Contact forces on a line: energy bounds for AAAABB with masses 1 : 6

Particles on a continuous line, at zero total momentum, have H = Σpᵢ²/2mᵢ − Σgᵢⱼ δ(xᵢ − xⱼ), with ħ = 1, masses m_A = 1 and m_B = 6, and couplings g_AA = 1, g_AB = 1 and g_BB = 1. Like particles are bosons. Bound the bottom E of the spectrum of AAAABB, and test its stability.

Bounds given as decimals are rounded outwards (lower ones down, upper ones up), and decimal values of ε down. Percentages come from the printed numbers.

Pairs. If the kinetic energy is shared out as Σaᵢⱼpᵢⱼ², with pᵢⱼ conjugate to xᵢ − xⱼ, each attractive pair contributes at least −g²/4a. With μ the reduced mass, the naive a = 1/(10μ) drops the pairs' overall motion, and Hall and Post's a = (mᵢ + mⱼ)/(2μΣm) does not. Their optimized version also mixes spectators' momenta into each pᵢⱼ (particles are numbered alphabetically). Percentages are gaps to the best upper bound, relative to its size.
The attractive pairs AA, AB and BB get a = (1/5, 7/60, 1/30) and E ≥ 6 × (−5/4) + 8 × (−15/7) − 15/2 = −225/7 (123%), or a = (1/8, 49/192, 1/8) and E ≥ 6 × (−2) + 8 × (−48/49) − 2 = −1070/49 (52%). With p₁₂ = (p₁ − p₂)/2, p₁₅ = (p₁ − p₅)/2 − (15/52)(p₂ + p₃ + p₄) − (17/52)p₆ and p₅₆ = (p₅ − p₆)/2, the shares can be a = (0.2503, 0.2007, 0.1185), rounded down, and E ≥ −18.07 (25%).

Orderings. Cut space into the orderings of the particles, and split each contact's g into shares y and y′ for the two orderings that meet there. In one ordering, give the particles numbers u that step up by y from left to right. Completing the squares |∂ᵢΨ + 2mᵢuᵢΨ|², with Σmu shifted to 0, absorbs those shares and leaves the energy ε = −2[Σmu² − (Σmu)²/Σm], so E ≥ min ε. One choice is y = g/2. Another is Barta's, 2mᵢuᵢ = −∂ᵢ ln ψ for ψ = exp(−Σκᵢⱼ|xᵢ − xⱼ|) with κ = μg, and then ε is ψ's local energy. Mirror images are counted together.
Here κ = 1/2 (AA), 6/7 (AB) and 3 (BB).
ordering | ε for y = g/2 | 2mu from ψ | its ε
AAAABB | −35/2 | −45/14, −31/14, −17/14, −3/14, 3/7, 45/7 | −580/49
AAABAB | −575/32 | −45/14, −31/14, −17/14, −9/7, 3/2, 45/7 | −640/49
AAABBA | −95/8 | −45/14, −31/14, −17/14, −9/7, 33/7, 45/14 | −760/49
AABAAB | −175/8 | −45/14, −31/14, −3, 1/2, 3/2, 45/7 | −640/49
AABABA | −455/32 | −45/14, −31/14, −3, 1/2, 33/7, 45/14 | −760/49
AABBAA | −10 | −45/14, −31/14, −3, 3, 31/14, 45/14 | −820/49
ABAAAB | −935/32 | −45/14, −33/7, −1/2, 1/2, 3/2, 45/7 | −580/49
ABAABA | −20 | −45/14, −33/7, −1/2, 1/2, 33/7, 45/14 | −100/7
BAAAAB | −40 | −45/7, −3/2, −1/2, 1/2, 3/2, 45/7 | −460/49
Halving is limited by BAAAAB, where u = (0, 1/2, 1, 3/2, 2, 5/2) and E ≥ −2[45 − 20²/16] = −40 (178%). Barta's choice is limited by AABBAA, and gives E ≥ −820/49 (16%).

Best shares. Maximizing min ε, with y + y′ ≥ g at each contact, is a convex problem, whose solution is rounded here. The last column compares its multipliers with the orderings' probabilities in the best one-term trial state, each rounded so that they add up to 1.
ordering | y | ε | probability
AAAABB | 0.5, 0.5, 0.5, 0.321, 0.5 | −14.48 | 0.102 / 0.119
AAABAB | 0.5, 0.5, 0.568, 0.679, 0.034 | −14.49 | 0.097 / 0.106
AAABBA | 0.5, 0.5, 0.534, 0.5, 0.966 | −14.49 | 0.253 / 0.238
AABAAB | 0.5, 0.807, 0.432, 0.5, 0.01 | −14.48 | 0.075 / 0.082
AABABA | 0.5, 0.778, 0.466, 0.251, 0.99 | −14.47 | 0.199 / 0.186
AABBAA | 0.5, 0.749, 0.5, 0.749, 0.5 | −14.49 | 0.162 / 0.144
ABAAAB | 1.044, 0.193, 0.5, 0.5, −0.017 | −14.48 | 0.044 / 0.053
ABAABA | 1.017, 0.222, 0.5, 0.222, 1.017 | −14.47 | 0.060 / 0.060
BAAAAB | −0.044, 0.5, 0.5, 0.5, −0.044 | −14.47 | 0.008 / 0.012
So E ≥ −14.49, and with six decimals in y, E ≥ −14.476 (0.49%, 0.08 s).

Upper bounds. The state exp(−Σ c × gap between neighbours) is continuous if each rate c depends only on the two groups that the gap separates, and an ordering then has weight Π1/c, as does its mirror image.
Barta's ψ has c = 45/14 (A|AAABB), 45/7 (B|AAAAB), 38/7 (AA|AABB), 111/14 (AB|AAAB), 48/7 (BB|AAAA), 93/14 (AAA|ABB) and 59/7 (AAB|AAB), and the weighted mean of its ε gives E ≤ −14.30. Rates (3.1, 7, 5.3, 8.2, 7.3, 6.7, 8.6) give −14.383, and a sum of six such terms gives −14.406 (3.6 s).

Result. The same method bounds the fragments, whose energies are the break-up thresholds. For the whole cluster, −14.476 ≤ E ≤ −14.406. The thresholds obey E(AAABB) ≥ −9.227, E(AAAAB) ≥ −6.467, E(AABB) + E(AA) ≥ −5.730 and E(AAAA) + E(BB) ≥ −4.000, and the rest are no lower than the last, so AAAABB is stable by at least 5.1.